A wire with seven sharp bends

A hard-walled strip of width 1 has mitred corners. Its centre line comes from infinity, turns 30° left at A, runs 1.5, turns 30° right at B, runs 1.5, turns 45° right at C, runs 0.5, turns 30° right at D, runs 1.5, turns 60° left at E, runs 3, turns 90° left at F, runs 1, turns 30° right at G, and goes on for ever. Bound the eigenvalues λₙ of −∇² below the continuum's edge π².

Bounds are rounded outwards (lower ones down, upper ones up). Gaps and binding energies come from the printed numbers.

Let the two leads start 1/4 beyond the first and last inner corners. Cut each lead off. A hard wall at the cut raises the levels. A Robin wall with the coefficient κ = √(t − ε), where t is that lead's threshold, can only lower any level that lies below the energy ε. With ε at the edge, finite elements (Lehmann–Goerisch from below, Ritz from above) bracket the count:

lead kept, in widths | Robin levels ≥ | hard levels ≤ | count | time
0 | 8.947, 9.608, 9.946 | 9.366, 9.709, 10.33 | 2 | 0.4 s
1/2 | 9.046, 9.620, 9.934 | 9.219, 9.670, 10.23 | 2 | 0.4 s
3/2 | 9.108, 9.632, 9.916 | 9.139, 9.651, 10.11 | 2 | 0.4 s

Putting ε at each level gives the lower bounds below, and trial tails that decay at the rate κ give the upper ones. Binding is the edge minus the upper bound.

n | κ | lower | upper | binding/edge | gap/binding
1 | 0.864 | 9.12269 | 9.12280 | 7.57% | 0.015%
2 | 0.4783 | 9.64065 | 9.64072 | 2.32% | 0.031%

So exactly two levels lie below the edge. By the same method, a lone bend has its lowest level in [9.8597, 9.8599] at 30°, [9.8208, 9.8210] at 45°, [9.7195, 9.7199] at 60° and [9.1690, 9.1702] at 90°. So by the upper bounds λ₁ binds 1.07 times as strongly as the sharpest bend alone. The table gives the trial probabilities (uncertified).

n | AB | BC | CD | DE | EF | FG | both ends
1 | <0.1% | 0.1% | 0.1% | 1.3% | 48.6% | 37.3% | 12.6%
2 | 9.0% | 23.9% | 11.7% | 33.0% | 14.9% | 2.0% | 5.5%